24 strictly correlated electrons in a power-law cloud

In continuous three-dimensional space, 24 electrons have a density ρ ∝ (1 + r²/4)⁻⁴. Pairs at distance d repel with w = 1/d. V is the least mean repulsion of any plan, a joint distribution of the 24 positions with density ρ.

Bounds on V are rounded outwards (lower ones down, upper ones up), and percentages come from the printed numbers unless stated otherwise. Each ⟨1/r⟩_k is rounded up.

A simple plan puts electron k in the k-th concentric shell of unit charge, in a random direction. By Newton's theorem it sees the inner ones as central charges, so V ≤ Σ(k − 1)⟨1/r⟩_k ≤ 1·1.80 + 2·1.47 + 3·1.28 + 4·1.15 + 5·1.05 + 6·0.965 + 7·0.897 + 8·0.839 + 9·0.787 + 10·0.741 + 11·0.698 + 12·0.659 + 13·0.622 + 14·0.587 + 15·0.553 + 16·0.520 + 17·0.487 + 18·0.454 + 19·0.420 + 20·0.384 + 21·0.344 + 22·0.295 + 23·0.212 ≤ 151.

Upper bounds. The mean number N(r) within r is 1, 2, … at r = 0.483, 0.626, 0.736, 0.830, 0.916, 0.998, 1.08, 1.15, 1.23, 1.31, 1.39, 1.48, 1.56, 1.66, 1.76, 1.87, 1.99, 2.13, 2.29, 2.49, 2.74, 3.12, 3.78. Cut ρ into 2400 thin shells of equal weight, deal them into 100 equally likely configurations, optimize each one's angles and rotate it at random. Placing electrons at N(r) = t, 1 + t, 2 + t, … for 0 < t < 1 gives V ≤ 135.648, the zigzag t, 2 − t, 2 + t, 4 − t, 4 + t, … gives 135.549, and annealing the deal gives 135.505 (15 s).

Lower bounds. Suppose w ≥ g = u(r) + u(r′) + Σ_{l≤L} K_l(r, r′) P_l(cos θ) at all radii and mutual angles θ, where each kernel K_l is positive semidefinite. Summed over all pairs and self-pairs, its term is a sum of squared multipole moments, which average at least those of ρ (zero for l > 0). So V ≥ 23∫ρu + ½∬ρρK₀ − ½Σ∫ρK_l(r, r). A semidefinite program finds g in 22 radial splines, and interval arithmetic checks it everywhere, lowering it slightly where needed. Gaps to the best plan are relative to its repulsion:
L | unknowns | V ≥ | gap | time | g at r = r′ = 1.5
0 | 253 | 96.208 | 29% | 5 s | 0.333
1 | 506 | 125.598 | 7.3% | 11 s | 0.470 + 0.207 cos θ
2 | 759 | 131.834 | 2.7% | 14 s | 0.514 + 0.276 cos θ + 0.095 P₂
3 | 1012 | 134.585 | 0.68% | 20 s | 0.545 + 0.336 cos θ + 0.166 P₂ + 0.063 P₃
4 | 1265 | 135.217 | 0.21% | 25 s | 0.559 + 0.365 cos θ + 0.205 P₂ + 0.095 P₃ + 0.029 P₄
6 | 1771 | 135.367 | 0.10% | 34 s | 0.568 + 0.383 cos θ + 0.229 P₂ + 0.117 P₃ + 0.047 P₄ + 0.013 P₅
8 | 2277 | 135.369 | 0.10% | 49 s | 0.567 + 0.382 cos θ + 0.228 P₂ + 0.117 P₃ + 0.047 P₄ + 0.012 P₅
Terms of g under 0.0005 in size are left out.

So 135.369 ≤ V ≤ 135.505. What follows is uncertified. In the best plan, multipole fluctuations account for 3% of the unrounded gap (l = 1), 5% (l = 2), 6% (l = 3), 5% (l = 4) and 5% (l = 5). The rest is any other l, w − g on the plan's pairs, and discretization.

The bound's derivative approximates the Kantorovich potential v = δV/δρ; a trap −v would balance the repulsion. The last three columns are averages over the best plan, for an electron at r and for the count within r:
r | N(r) | ρ | v − v(5.6) | r² × outward force | distance to nearest neighbour | count's variance
0.27 | 0.19 | 2.3 | 13.4 | 0.16 | 0.88 | 0.2
0.4 | 0.59 | 2.1 | 13.1 | 0.49 | 0.88 | 0.2
0.75 | 3.14 | 1.4 | 11.7 | 2.60 | 0.92 | 0.7
0.97 | 5.65 | 1.0 | 10.6 | 4.71 | 0.95 | 0.5
1.2 | 8.58 | 0.71 | 9.44 | 7.18 | 1.0 | 1.3
1.4 | 11.10 | 0.49 | 8.47 | 9.30 | 1.1 | 0.3
1.6 | 13.40 | 0.34 | 7.56 | 11.25 | 1.2 | 1.5
1.8 | 15.41 | 0.23 | 6.72 | 12.97 | 1.3 | 1.4
2.2 | 18.47 | 0.10 | 5.28 | 15.67 | 1.5 | 1.0
2.7 | 20.85 | 0.038 | 3.87 | 17.90 | 1.8 | 0.7
4.3 | 23.39 | 0.0024 | 1.16 | 21.12 | 3.0 | 0.2
5.6 | 23.80 | 0.00040 | 0 | 21.88 | 4.2 | 0.2

How closely the rounded series for g follow w at r = r′ = 1.5:
θ | w | L = 1 | L = 2 | L = 4 | L = 8
15° | 2.554 | 0.670 | 0.866 | 1.192 | 1.274
30° | 1.288 | 0.649 | 0.812 | 1.035 | 1.077
45° | 0.871 | 0.616 | 0.733 | 0.840 | 0.850
60° | 0.667 | 0.574 | 0.640 | 0.666 | 0.666
75° | 0.548 | 0.524 | 0.547 | 0.543 | 0.545
90° | 0.471 | 0.470 | 0.467 | 0.467 | 0.471
105° | 0.420 | 0.416 | 0.405 | 0.420 | 0.420
120° | 0.385 | 0.367 | 0.364 | 0.384 | 0.384
150° | 0.345 | 0.291 | 0.334 | 0.341 | 0.344
180° | 0.333 | 0.263 | 0.333 | 0.333 | 0.331

Each program's dual is a relaxed pair distribution. In any plan 24 + 2⟨Σ_{i<j} P_l(cos θ)⟩ is a mean square, but these distributions need to keep it nonnegative only for l ≤ L:
l | L = 1 | L = 2 | L = 4 | L = 8 | plan
1 | 0.1 | 0.3 | 0.03 | 0.1 | 0.1
2 | −245 | 0.4 | 1.5 | 1.3 | 1.0
3 | 58 | −244 | 0.4 | 1.4 | 1.5
4 | 217 | 204 | 11 | 9 | 10
5 | −16 | 10 | −81 | 10 | 5
6 | −126 | 178 | 140 | 29 | 38